Casimir bounds for Ni₇ as a three-bladed propeller of triangles

All 7 sites are Ni²⁺ (s = 1). H = Σ J Sᵢ·Sⱼ over 9 bonds (model values, cm⁻¹):
J = 20 on 1–2, 1–3, 1–4, 1–5, 1–6, 1–7
J = 12 on 2–3, 4–5, 6–7
Bound E₀, the lowest of its 2187 energies, by splitting H into solvable pieces.

Bounds are rounded outwards (lower ones down, upper ones up). Gaps, the slack and its shares come from the printed numbers.

If H is a sum of pieces, E₀ is at least the sum of their lowest eigenvalues. S(A) sums the spins on the sites A, so S(A)² = Σ s(s+1) + 2Σ Sᵢ·Sⱼ. Two such spins of sizes a and b, coupled to c (written a ⊗ b → c), have S(A)·S(B) = [c(c+1) − a(a+1) − b(b+1)]/2. Images are under the 48 symmetries generated by (6 7), (4 5), (4 6)(5 7), (2 3) and (2 4)(3 5).

Minimizing each bond, E₀ ≥ −6×20×1×(1 + 1) − 3×12×1×(1 + 1) = −312. That would need S₁·S(2…7) = −6×2 = −12, below its minimum −7.

A star is a site with some of its neighbours. A linear program shares the couplings among stars:
  14 S₁·S(2…7) ≥ −14×1×(6 + 1) = −98
  6 S₂·S(1,3) ≥ −6×1×(2 + 1) = −18; likewise S₃·S(1,2), S₄·S(1,5), S₅·S(1,4), S₆·S(1,7) and S₇·S(1,6)
Pairs in several pieces get their full J: 14 + 6 = 20 on 1–2; 2×6 = 12 on 2–3 (and pairs equivalent by symmetry). So E₀ ≥ −98 − 6×18 = −206. No weights do better: ⟨Sᵢ·Sⱼ⟩ = −7/6 on 1–2, 1–3, 1–4, 1–5, 1–6, 1–7; −11/6 on 2–3, 4–5, 6–7 obeys all such inequalities at this energy. But it makes S(1,2,3)² = 6 + 2×(−2×7/6 − 11/6) = −7/3, below its minimum 0.

Adding triangles:
  8 S₁·S(2…7) ≥ −8×1×(6 + 1) = −56
  6 S(1,2,3)² ≥ 0; likewise S(1,4,5)² and S(1,6,7)²
Pairs in several pieces get their full J: 12 + 8 = 20 on 1–2 (and pairs equivalent by symmetry). Subtract the squares' s(s+1) terms, 54×2 = 108. So E₀ ≥ −56 − 108 = −164.

S(A)², S(B)² and S(A)·S(B) commute, so mixed pieces are solvable too, bonded or not:
  20 S₁·S(2…7) + (18/7) S(2…7)² is least at 1 ⊗ 3 → 2: 20×(−4) + (18/7)×12 = −344/7
  −(36/7) S(2,3)·S(4,5) + (12/7) S(2,3)² + (12/7) S(4,5)² is least at 2 ⊗ 2 → 4: −(36/7)×4 + (12/7)×6 + (12/7)×6 = 0 [3 images]
Pairs in several pieces get their full J: 36/7 + 2×24/7 = 12 on 2–3; 36/7 − 36/7 = 0 on 2–4 (and pairs equivalent by symmetry). Subtract the squares' s(s+1) terms, 36×2 = 72. So E₀ ≥ −344/7 − 72 = −848/7.

Any state's mean energy bounds E₀ from above. A collinear state with 2…7 down frustrates 2–3, 4–5, 6–7 and gives −6×20 + 3×12 = −84. In a coupled state Sᵢ acts as gᵢS(A) (projection theorem), with g = 1 at first. Joining A to B adds the energy K times the product S(A)·S(B), where K = Σ J gᵢgⱼ over the bonds between them:
  S₂ with S₃, 1 ⊗ 1 → 1: product (2 − 2 − 2)/2 = −1, K = 12, energy −12; g scales by 1/2 and 1/2.
  S₄ with S₅, 1 ⊗ 1 → 1: product (2 − 2 − 2)/2 = −1, K = 12, energy −12; g scales by 1/2 and 1/2.
  S₆ with S₇, 1 ⊗ 1 → 1: product (2 − 2 − 2)/2 = −1, K = 12, energy −12; g scales by 1/2 and 1/2.
  S(2,3) with S(4,5), 1 ⊗ 1 → 2: product (6 − 2 − 2)/2 = 1, K = 0, energy 0; g scales by 1/2 and 1/2.
  S(2,3,4,5) with S(6,7), 2 ⊗ 1 → 3: product (12 − 6 − 2)/2 = 2, K = 0, energy 0; g scales by (6 + 2)/12 = 2/3 and 1/3.
  S₁ with S(2…7), 1 ⊗ 3 → 2: product (6 − 2 − 12)/2 = −4, K = 6×20×(1/6) = 20, energy −80.
So E₀ ≤ −3×12 − 80 = −116, with S = 2.

method | certified E₀ | relative gap to −116.00
9 bonds | ≥ −312.00 | 169%
+ 63 stars | ≥ −206.00 | 78%
+ 3 triangles | ≥ −164.00 | 41%
4 pieces as above | ≥ −121.15 | 4.4%
SDP, ⟨O†O⟩ ≥ 0 for O linear in the spins (3 moments, <0.1 s) | ≥ −172.01 | 48%
SDP, O quadratic (20 moments, <0.1 s) | ≥ −119.59 | 3.1%
collinear | ≤ −84.00 | 28%
coupled | ≤ −116.00 | 0
diagonalization (blocks ≤ 105, <0.1 s) | −116.0001 to −115.9999 | <0.001%

Uncertified ⟨Sᵢ·Sⱼ⟩, averaged over images, in the ground state (coupled state in brackets): −0.667 (−0.667) on 1–2, −1.000 (−1.000) on 2–3. The last split's slack, −116 + 121.15 = 5.15, divides among its pieces by how far their means in that state (from unrounded correlations) exceed their minima:
piece | mean | minimum | share with images
−(36/7) S(2,3)·S(4,5) + (12/7) S(2,3)² + (12/7) S(4,5)² | 1.714 | 0 | 100%
20 S₁·S(2…7) + (18/7) S(2…7)² | −344/7 | −344/7 | 0%

Diagonalization finds S = 2 for the ground state. It puts other total spins, led by 3, above −112.01, so at least 3.99 cm⁻¹ higher.